A lower bound from overlapping impurity models for an open sawtooth chain of 6 triangles in the Hubbard model

The 13 sites have one orbital each, and the 18 bonds are 1–2–…–7, 1–8, 2–8, 2–9, 3–9, 3–10, 4–10, 4–11, 5–11, 5–12, 6–12, 6–13 and 7–13. The Hamiltonian is H = −t Σ hᵢⱼ + Σ εᵢnᵢ + U Σ nᵢ↑nᵢ↓, where hᵢⱼ = Σσ (c†ᵢσ cⱼσ + h.c.) hops along a bond. Here t = −1 and U = 3, so energies are in units of |t|. The site energy εᵢ is 3 on sites 10 and 11, and 0 elsewhere.

We bound E₀, the lowest energy of this finite lattice model with 11 electrons, by writing H as small impurity models plus free electrons.

Bounds are rounded outwards (lower ones down, upper ones up). Gaps and their percentages come from the printed numbers.

The one-electron levels are −1.904, −1.588, −1.418, −1.120, −1 (twice), −0.232, 0.892, 0.949, 2.398, 2.407, 3.417 and 4.198, so 11 free electrons leave an open shell, with three in the two orbitals at −1. The best determinant found gives −7.469 and a matrix-product state of bond dimension 320 gives E₀ ≤ −8.369. The difference, 0.900, serves as the correlation energy.

Let P be the spin-summed density matrix of free electrons at a temperature τ. For τ = 2, the best of seven tried for single sites, the chemical potential is −0.37 and the occupations, each rounded from its full value, are 1.37, 1.30, 1.26, 1.18, 1.16 (×2), 0.97, 0.69, 0.68, 0.40 (×2), 0.26 and 0.18. In P, site i is tied to just one other orbital, its bath fᵢ ∝ Σ Pᵢⱼcⱼ over j ≠ i. Since 3n↑n↓ = 1.5(n − 1)² + 1.5(n − 1), we take from H, for each site, the two-orbital piece 1.5(nᵢ − 1)² − vΣσ(c†ᵢσfᵢσ + h.c.) + a(nᵢ − 1) + b(Σσ f†ᵢσfᵢσ − 1), with fᵢ normalized. What remains has no interaction, and the lowest energies of all the parts add up to a lower bound, although the fᵢ overlap. A piece's lowest energy is taken over all electron numbers. Below, fᵢ is row i of 100P, rounded and without its smallest entries, for the first of the equivalent sites; v, a and b are tuned; and the slack is the piece's mean in the symmetry-averaged trial state less its bound.

sites | fᵢ ∝ | v | a | b | energy ≥ | slack
1, 7, 8, 13 | −23c₈ − 22c₂ | 0.65 | 0.54 | 0.5 | −0.7511 | 0.096
2, 6 | −22c₁ − 22c₃ − 22c₈ − 22c₉ + 2c₁₀ | 0.59 | −0.1 | 0.13 | −0.6540 | 0.132
3, 5 | −22c₂ − 22c₉ − 21c₄ − 17c₁₀ + 2c₁₁ | 0.58 | 0.22 | 0.46 | −0.6376 | 0.132
4 | −21c₃ − 21c₅ − 17c₁₀ − 17c₁₁ | 0.68 | 0.46 | 0.55 | −0.8041 | 0.156
9, 12 | −22c₂ − 22c₃ + 2c₁₀ | 0.78 | 0.62 | 0.65 | −0.9811 | 0.087
10, 11 | −17c₃ − 17c₄ + 2c₂ + 2c₅ + 2c₉ + 2c₁₁ | 0.15 | 1.87 | 0.06 | −0.4307 | 0.012

The 13 pieces add up to at least −9.2153. H's one-body matrix less theirs has eigenvalues e = −1.403, −0.962, −0.869, −0.862 (twice), −0.859 (twice), −0.802, −0.760, −0.652, −0.637, 1.230 and 1.306, and the remainder is Σ e(n − 1) over those orbitals, plus Σεᵢ + (U/2)(11 − 13) = 3. With 11 electrons Σ e(n − 1) is at least −3.785, so E₀ ≥ 3 − 3.785 − 9.2153 = −10.0003. The 13 pieces' slacks add up to 1.266, which is 78% of the 1.6313 between this and the upper bound.

With P unrounded, τ sets how far the baths reach. A piece can also be a bond with its baths (orthogonalized to it and each other), any one-body terms and tuned shares of U. Each bound is found and verified in about 0.1 s for sites and 0.8 s for bonds, and gaps are shares of the correlation energy.

τ | neighbours' share of Σ Pᵢⱼ², i ≠ j | E₀ ≥ from 13 sites | gap | E₀ ≥ from 18 bonds | gap
0.1 | 85% | −10.405 | 226% | −9.283 | 102%
0.2 | 87% | −10.276 | 212% | −9.280 | 101%
0.3 | 89% | −10.119 | 194% | −9.268 | 100%
0.5 | 93% | −9.992 | 180% | −9.213 | 94%
0.7 | 95% | −9.893 | 169% | −9.161 | 88%
1 | 97% | −9.811 | 160% | −9.145 | 86%
2 | 99% | −9.811 | 160% | −9.208 | 93%

At τ = 1, the 26 connected triples with their baths (up to six orbitals, 59 s) give E₀ ≥ −8.799, a gap of 48%. Without baths, the bounds and gaps are −14.811 (716%) for sites, −13.511 (571%) for bonds, −9.783 (157%) for triples and −9.303 (104%) for connected sets of four. At best, −8.799 ≤ E₀ ≤ −8.369. At other U, the best of those temperatures give:

U | best determinant | E₀ ≤ | τ | E₀ ≥ from sites | gap | τ | E₀ ≥ from bonds | gap
0.5 | −13.7058 | −13.7419 | 0.1 | −13.8928 | 418% | 0.1 | −13.7694 | 76%
1 | −12.368 | −12.513 | 0.2 | −12.861 | 240% | 0.1 | −12.611 | 68%
2 | −9.740 | −10.320 | 1 | −11.121 | 138% | 0.7 | −10.654 | 58%
4 | −5.909 | −7.103 | 2 | −8.837 | 145% | 1 | −8.046 | 79%
8 | −3.468 | −4.507 | 2 | −7.100 | 250% | 2 | −5.798 | 124%